Can H₅⁴⁺ as a piece of the body-centred cubic lattice hold together at any size?

Nuclei 1–5, each of charge 1, are fixed at (0,0,1), (1,1,0), (2,0,1), (3,1,0) and (4,2,1), in units of a/√3. An electron in ℝ³, at distances r₁, …, r₅ from them, has H = −½Δ − 1/r₁ − … − 1/r₅ in atomic units. Does its ground energy E(a), plus the nuclear repulsion, ever fall below hydrogen's −0.5? If the charges are multiplied by t, below which t* does some size fall under the scaled atom's −0.5t²?

Bounds are rounded outwards (lower ones down, upper ones up), with coefficients of −1/a² rounded up and sizes after "up to" rounded down. The gap comes from the printed bounds.

The point group is C₁, and no two sites are equivalent. The repulsion is u/a with u = 4/1 + 2/1.15 + 1/1.63 + 2/1.91 + 1/2.58, which with exact distances is between 7.77 and 7.78. So H₅⁴⁺ can be bound only where B = a(−0.5 − E) exceeds u.

Large a. For any vector field F, ‖∇ψ + Fψ‖² ≥ 0 shows that E is above the least value of W = potential + ½div F − ½F². Take F radial, of size Z(1 − r²/(0.5a)²), within 0.5a of each nucleus Z, and zero elsewhere. There the other charges Z′, at distances xa, attract by at most Φ/a + Gr/a², with Φ = Σ Z′/x and G = Σ Z′/(x(x − 0.5)). So W ≥ −Z²/2 − Φ/a − Gr/a² + (Z²r²/2 − 2Zr)/(0.5a)². Minimizing over r leaves −Z²/2 − Φ/a − (2 + 0.25G/Z)²/(0.5a²). Outside, W is harmonic, and it jumps up on leaving a sphere, so it is no lower. With exact distances and Φ and G rounded up, E is above the least of these:
site 1: Φ = 1/1 + 1/1.15 + 1/1.91 + 1/2.58 ≈ 2.78 and G = 1/(1×0.5) + 1/(1.15×0.655) + 1/(1.91×1.41) + 1/(2.58×2.08) ≈ 3.88, giving −0.5 − 2.78/a − 17.7/a²;
site 2: Φ = 2/1 + 1/1.15 + 1/1.91 ≈ 3.39 and G = 2/(1×0.5) + 1/(1.15×0.655) + 1/(1.91×1.41) ≈ 5.7, giving −0.5 − 3.39/a − 23.5/a²;
site 3: Φ = 2/1 + 1/1.15 + 1/1.63 ≈ 3.48 and G = 2/(1×0.5) + 1/(1.15×0.655) + 1/(1.63×1.13) ≈ 5.87, giving −0.5 − 3.48/a − 24.1/a²;
site 4: Φ = 2/1 + 1/1.15 + 1/1.91 ≈ 3.39 and G = 2/(1×0.5) + 1/(1.15×0.655) + 1/(1.91×1.41) ≈ 5.7, giving −0.5 − 3.39/a − 23.5/a²;
site 5: Φ = 1/1 + 1/1.63 + 1/1.91 + 1/2.58 ≈ 2.53 and G = 1/(1×0.5) + 1/(1.63×1.13) + 1/(1.91×1.41) + 1/(2.58×2.08) ≈ 3.1, giving −0.5 − 2.53/a − 15.5/a².

Small a. E rises with a (Lieb–Simon) from the united atom's −12.5, so B ≤ u up to a = 7.77/12 ≥ 0.64. Birman–Schwinger floors carry that on. They keep 4 shells of Sturmians a site, and overstate the attraction by giving all later shells the next one's strength, 1/5:
E(0.64) ≥ −5.3 covers a ≤ 7.77/4.8, so up to 1.6.
E(1.6) ≥ −2.92 covers a ≤ 7.77/2.42, so up to 3.2.
E(3.2) ≥ −1.86 covers a ≤ 7.77/1.36, so up to 5.7.
From 5.7 on, the large-a formula gives B ≤ 7.71 ≤ 7.77. So no size of this H₅⁴⁺ is bound. With 1, 2 and 3 shells the steps only get to 1.8, 3.4 and 5.1. It takes 3 steps with 4 shells (0.2 s) and 3 steps with 6 shells (0.6 s).

Charges times t, at size a/t, have t² times the energy and t³ times the repulsion, so t* = sup B/u. (Below it the cluster beats one atom and bare nuclei, though it may still break up in other ways.) The floors below use 8 shells, or where starred Neumann bracketing with a sphere around each nucleus. Between rows E rises, and a²E lies above its chord, being a minimum of functions linear in a. That gives a ceiling on B throughout the stretch from the row before. The last column, from Gaussians, is uncertified.
a | E ≥ | B ≤ | B ≤, throughout | B ≈
0.5 | −6.076 | 2.79 | 3.04 | 2.79
1 | −3.992 | 3.50 | 3.50 | 3.49
1.5 | −3.017 | 3.78 | 3.78 | 3.77
2 | −2.448 | 3.90 | 3.90 | 3.88
2.5 | −2.074 | 3.94 | 3.94 | 3.91
3 | −1.811 | 3.94 | 3.95 | 3.90
4 | −1.473 | 3.90 | 3.95 | 3.80
5 | −1.278 | 3.89 | 3.92 | 3.68
6 | −1.168 | 4.01 | 4.01 | 3.59
8 | −1.076 | 4.61 | 4.61 | 3.50
10 | −1.049 | 5.49 | 5.49 | 3.49
12 | −0.9456* | 5.35 | 5.50 | 3.48
Beyond 12, the large-a formula gives B ≤ 5.49. At a = 2.5 a Sturmian trial function has E ≤ −2.051, so B reaches 3.87. The ceiling 5.5 comes from 10 ≤ a ≤ 12, where B is really about 3.48, so most of the slack there is in the floors. So 3.87/7.78 ≤ t* ≤ 5.5/7.77, or t* is in [0.497, 0.708], a gap of 42% of the lower end.